Checking a proposed bound for the Ising model in a tilted field on a triangle

Each site has a spin ½ with Pauli matrices X, Y, Z, and a string is a product of these. A bound on the lowest eigenvalue E₀ is claimed by adding the numbered lines. Is the proof sound, and is the claim true?
  (a) H = −Z₁Z₂ − Z₁Z₃ − Z₂Z₃ − 4X₁ − 4X₂ − 4X₃ − Z₁ − Z₂ − Z₃
    (1) −4X₁ − Z₁ ≥ −√17, as these anticommute
    (2) −4X₂ − Z₂ ≥ −√17, as these anticommute
    (3) −4X₃ − Z₃ ≥ −√17, as these anticommute
    (4) −Z₁Z₃ ≥ −1
    (5) −Z₂Z₃ ≥ −1
    Claim: E₀ ≥ −2 − 3√17
  (b) H = −3Z₁Z₂ − 4Z₁Z₃ − Z₂Z₃ − X₁ − X₂ − 4X₃ − Z₁ − Z₂ − Z₃
    (1) −4Z₁Z₃ − Z₁ − Z₃ ≥ −4, as the strings commute, and their product keeps the three terms from all being negative
    (2) −X₁ − 3Z₁Z₂ ≥ −√10, as these anticommute
    (3) −X₂ − Z₂ ≥ −√2, as these anticommute
    (4) −4X₃ − Z₂Z₃ ≥ −√17, as these anticommute
    Claim: E₀ ≥ −4 − √2 − √10 − √17
  (c) H = −Z₁Z₂ − Z₁Z₃ − Z₂Z₃ − X₁ − X₂ − X₃ − 2Z₁ − 2Z₂ − 2Z₃
    (1) −X₁ − 2Z₁ − Z₁Z₂ ≥ −√6, as these anticommute
    (2) −X₂ − 2Z₂ ≥ −√5, as these anticommute
    (3) −X₃ − 2Z₃ ≥ −√5, as these anticommute
    (4) −Z₁Z₃ ≥ −1
    (5) −Z₂Z₃ ≥ −1
    Claim: E₀ ≥ −2 − 2√5 − √6

Proved bounds are rounded outwards (lower ones down, upper ones up). Percentages come from the rounded numbers as printed.

(a) Line by line:
(1) (−4X₁ − Z₁)² = 17, so the minimum is −√17.
(2) (−4X₂ − Z₂)² = 17, so the minimum is −√17.
(3) (−4X₃ − Z₃)² = 17, so the minimum is −√17.
(4) (−Z₁Z₃)² = 1, so the minimum is −1.
(5) (−Z₂Z₃)² = 1, so the minimum is −1.
The left sides add up to H − (−Z₁Z₂), not to H. With the missing term bounded by its size, the argument proves only E₀ ≥ −√17 − √17 − √17 − 1 − 1 − 1 = −3 − 3√17 ≥ −15.3694, against the claimed −2 − 3√17 ≈ −14.3693.

For an upper bound, take the state (unnormalized, with Z = 1 on ↑):
  7|↑↑↑⟩ + 4|↑↑↓⟩ + 4|↑↓↑⟩ + 3|↑↓↓⟩ + 4|↓↑↑⟩ + 3|↓↑↓⟩ + 3|↓↓↑⟩ + 3|↓↓↓⟩ on sites 1, 2 and 3, with ⟨X₁⟩ = ⟨X₂⟩ = ⟨X₃⟩ = 122/133, ⟨Z₁⟩ = ⟨Z₂⟩ = ⟨Z₃⟩ = 47/133, ⟨Z₁Z₂⟩ = ⟨Z₁Z₃⟩ = ⟨Z₂Z₃⟩ = 33/133
This gives ⟨H⟩ = −33/133 − 33/133 − 33/133 − 4·(122/133) − 4·(122/133) − 4·(122/133) − 47/133 − 47/133 − 47/133 = −1704/133 ≤ −12.8120. That does not contradict the claim.

On any set of mutually anticommuting strings P, Σ⟨P⟩² ≤ 1, because the operator Σ⟨P⟩P has the mean Σ⟨P⟩² and squares to that same number. These inequalities can be added with weights. The weighted sets
  1 × {X₁, Z₁}
  1 × {X₂, Z₂}
  1 × {Z₁Z₂, X₁}
  1 × {X₃, Z₃}
  1 × {Z₁Z₃, X₃}
  1 × {Z₂Z₃, X₂}
add up to ⟨Z₁Z₂⟩² + ⟨Z₁Z₃⟩² + ⟨Z₂Z₃⟩² + 2⟨X₁⟩² + 2⟨X₂⟩² + 2⟨X₃⟩² + ⟨Z₁⟩² + ⟨Z₂⟩² + ⟨Z₃⟩² ≤ 6. By Cauchy–Schwarz, with each squared coupling divided by its coefficient in that sum,
  ⟨H⟩² ≤ 6·(1 + 1 + 1 + 16/2 + 16/2 + 16/2 + 1 + 1 + 1) = 180,
so E₀ ≥ −6√5 ≥ −13.4165. The claim is true, though its proof was not sound.

Hence −13.4165 ≤ E₀ ≤ −12.8120, a gap of 4.7% of the trial energy's depth below the spectrum's mean (at 0). Numerically (uncertified) E₀ ≈ −12.8187, so the lower bound has 99% of the slack.

(b) Line by line:
(1) (−Z₁Z₃)(−Z₁) = Z₃, so when the first two terms are negative the third is negative too. The least value is −6, not −4.
(2) (−X₁ − 3Z₁Z₂)² = 10, so the minimum is −√10.
(3) (−X₂ − Z₂)² = 2, so the minimum is −√2.
(4) (−4X₃ − Z₂Z₃)² = 17, so the minimum is −√17.
The left sides add up to H. With line (1) corrected, the argument proves only E₀ ≥ −6 − √10 − √2 − √17 = −6 − √2 − √10 − √17 ≥ −14.6996, against the claimed −4 − √2 − √10 − √17 ≈ −12.6996.

For an upper bound, take these blocks side by side:
  3|↑↑⟩ + |↑↓⟩ on sites 1 and 3, with ⟨X₁⟩ = 0, ⟨Z₁⟩ = 1, ⟨X₃⟩ = 3/5, ⟨Z₃⟩ = ⟨Z₁Z₃⟩ = 4/5
  7|↑⟩ + |↓⟩ on site 2, with ⟨X₂⟩ = 7/25, ⟨Z₂⟩ = 24/25
A term's mean is the product of its parts' means in the blocks. This gives ⟨H⟩ = −3·(24/25) − 4·(4/5) − (24/25)·(4/5) − 7/25 − 4·(3/5) − 1 − 24/25 − 4/5 = −12.288. That does not contradict the claim.

The weighted sets
  2 × {X₁, Z₁}
  2 × {X₂, Z₂}
  3 × {Z₁Z₂, X₁}
  3 × {Z₁Z₂, X₂}
  2 × {X₃, Z₃}
  9 × {Z₁Z₃, X₃}
  2 × {Z₂Z₃, X₃}
add up to 6⟨Z₁Z₂⟩² + 9⟨Z₁Z₃⟩² + 2⟨Z₂Z₃⟩² + 5⟨X₁⟩² + 5⟨X₂⟩² + 13⟨X₃⟩² + 2⟨Z₁⟩² + 2⟨Z₂⟩² + 2⟨Z₃⟩² ≤ 23. By Cauchy–Schwarz,
  ⟨H⟩² ≤ 23·(9/6 + 16/9 + 1/2 + 1/5 + 1/5 + 16/13 + 1/2 + 1/2 + 1/2) = 185909/1170,
so E₀ ≥ −12.6055. The claim is true, though its proof was not sound.

Hence −12.6055 ≤ E₀ ≤ −12.288, a gap of 2.6% of the trial energy's depth below the spectrum's mean (at 0). Numerically E₀ ≈ −12.3908, so the lower bound has 68% of the slack.

(c) Line by line:
(1) Z₁ and Z₁Z₂ commute, and leave the cross term 2(−2Z₁)(−Z₁Z₂) = 4Z₂. The square is 6 + 4Z₂, so the minimum is −√10, not −√6.
(2) (−X₂ − 2Z₂)² = 5, so the minimum is −√5.
(3) (−X₃ − 2Z₃)² = 5, so the minimum is −√5.
(4) (−Z₁Z₃)² = 1, so the minimum is −1.
(5) (−Z₂Z₃)² = 1, so the minimum is −1.
The left sides add up to H. With line (1) corrected, the argument proves only E₀ ≥ −√10 − √5 − √5 − 1 − 1 = −2 − 2√5 − √10 ≥ −9.6345, against the claimed −2 − 2√5 − √6 ≈ −8.9216.

For an upper bound, take these blocks side by side:
  7|↑↑⟩ + |↑↓⟩ + |↓↑⟩ on sites 1 and 3, with ⟨X₁⟩ = ⟨X₃⟩ = 14/51, ⟨Z₁⟩ = ⟨Z₃⟩ = 49/51, ⟨Z₁Z₃⟩ = 47/51
  7|↑⟩ + |↓⟩ on site 2, with ⟨X₂⟩ = 7/25, ⟨Z₂⟩ = 24/25
This gives ⟨H⟩ = −(49/51)·(24/25) − 47/51 − (24/25)·(49/51) − 14/51 − 7/25 − 14/51 − 2·(49/51) − 2·(24/25) − 2·(49/51) ≤ −9.3584. That is below the claimed bound, so the claim is false.

Hence −9.6345 ≤ E₀ ≤ −9.3584, a gap of 3.0% of the trial energy's depth below the spectrum's mean (at 0). Numerically E₀ ≈ −9.3730, so the lower bound has 95% of the slack.